Band bottom of a hexagonal array of quantum dots with space group P6₁

A particle in the infinite continuum has H = −∇²/(4π²) + V. The cell is spanned by two unit vectors 120° apart and a perpendicular one of length 0.8. With centres in fractional coordinates, V = −12 in balls of radius 0.12 centred at (0.1, 0.6, 53/60), (0.4, 1/2, 13/60), (1/2, 0.1, 0.05), (1/2, 0.9, 0.55), (0.6, 1/2, 43/60) and (0.9, 0.4, 23/60); and V = 0 elsewhere. Bound its least energy E₀.

Bounds are rounded outwards (lower ones down, upper ones up), and each term in a sum's upper bound is rounded up. Percentage widths come from the printed numbers.

The balls fill f = 6×(4π/3)×0.12³/(0.8×√3/2) ≈ 0.062685 of the cell. So ⟨V⟩ ≈ −0.7522, its variance is σ² ≈ 8.461, and −12 ≤ E₀ ≤ −0.75. Wave vectors are listed in the reciprocal basis, so exp(2πi G·r) is periodic for integers G = (h, j, l), and |G|² = (4/3)[h² + hj + j² + 1.171875l²]. The ground state is periodic, and every wave but the constant has kinetic energy t = |G|² ≥ 4/3. Temple's bound fails, since 4/3 − 12 doesn't exceed ⟨V⟩. Capping all those t at 4/3 lowers H to 4/3 + V minus 4/3 times the projector on the constant. So E is a lower bound if 4/3 + V − E is positive, with harmonic mean at least 4/3. At E = −10.76 that mean is 1/(0.062685/(4/3 − 1.24) + 0.937315/(4/3 + 10.76)) ≈ 1.335.

The Fourier coefficients are V(G) = V f F S, where F = 3(sin x − x cos x)/x³ at x = 2π|G| × radius, and S is the mean of exp(−2πi G·r) over the centres. Let w sum |V(G)|² over a set of equivalent G, so that by Parseval the w total σ². Among the first shells, it vanishes for (0, 0, 1) and (0, 0, 2). Off the constant, H ≥ t − 12, so by the Schur complement any E below −32/3 with Σ w/(t − 12 − E) ≤ ⟨V⟩ − E is a lower bound. Try E = −10.71, with F and w calculated from unrounded values:

G | count | t | x | F | S | w | w/(t − 1.29) ≤
(1, 0, 0) | 6 | 4/3 | 0.87 | 0.926 | −0.333 | 0.32362 | 7.469
(1, 0, 1) | 12 | 139/48 | 1.28 | 0.845 | −0.061 − 0.186i | 0.186 | 0.116
(1, 1, 0) | 6 | 4 | 1.51 | 0.790 | −0.103 | 0.0225 | 0.009
(2, 0, 0) | 6 | 16/3 | 1.74 | 0.728 | 0.539 | 0.5232 | 0.130
(1, 1, 1) | 12 | 5.5625 | 1.78 | 0.717 | 0.040 + 0.463i | 0.7538 | 0.177
(2, 0, 1) | 12 | 331/48 | 1.98 | 0.659 | 0.522 − 0.170i | 0.8892 | 0.159

The remaining 5.76, or 68% of σ², has t ≥ 91/12 and adds at most 0.916. The total, 8.976, is under ⟨V⟩ − E ≥ 9.957, so E₀ ≥ −10.71, which beats −10.76.

In real space, cut out a ball of radius 0.223 around each dot, with a free (Neumann) wall, which can only lower the energy. These don't overlap, and H ≥ 0 between them. At E = −4.34 the radial solution sin(qr)/r has q ≈ 17.39, no node, and u′/u ≈ −18.20 at r = 0.12. The outer solution, with decay rate 13.09 and no slope at the wall, has the lower value −18.25 there. Joined, they make a positive u with Hu ≥ Eu, so E₀ ≥ −4.34, which is better than −10.71.

Now keep all waves below t = Λ, and write [g] for a function's matrix in them. Schur's bound subtracts ([V²] − [V]²)/(Λ − 12 − E) from [V]. Capping the kinetic energy at Λ replaces [V] by [1/(Λ + V − E)]⁻¹ − Λ + E, since a positive g is at least [1/g]⁻¹. Either way, E is a lower bound if t plus that matrix has no eigenvalue below E.

waves | Λ | Ritz (upper) | Schur | capped | width/(⟨V⟩ − E₀) | time
1 | 4/3 | −0.75 | −11.46 | −10.76 | 322% | 4 ms
21 | 4 | −1.00 | −10.48 | −8.50 | 241% | 6 ms
47 | 6.90 | −1.42 | −9.06 | −6.62 | 167% | 12 ms
149 | 14.1 | −3.06 | −6.24 | −4.78 | 55% | 66 ms
393 | 26.9 | −3.75 | −4.37 | −4.19 | 14% | 0.7 s
977 | 148/3 | −3.86 | −4.05 | −4.03 | 5.5% | 11 s

So −4.03 ≤ E₀ ≤ −3.86. The table's percentages take ⟨V⟩ − E₀ as 3.1078. From 149 waves on, the width falls about as Λ^−1.8. The Ritz state has kinetic energy 4.2, and 67% of its weight in the balls, which fill 6.3%.

Second-order perturbation theory has Σw/t ≈ 0.243 + 0.064 + 0.006 + 0.098 + 0.136 + 0.129, plus at most 0.760. Its energy, in [−2.19, −1.42], is provably too high.

At other strengths:

V scaled by | ⟨V⟩ | capped, one wave | E₀ from 393 waves
−1 | 0.75 | 0.07 | [0.293, 0.313]
0.25 | −0.19 | −1.81 | [−0.285, −0.275]
1 | −0.75 | −10.76 | [−4.19, −3.75]
4 | −3.01 | −46.76 | [−37.4, −33.6]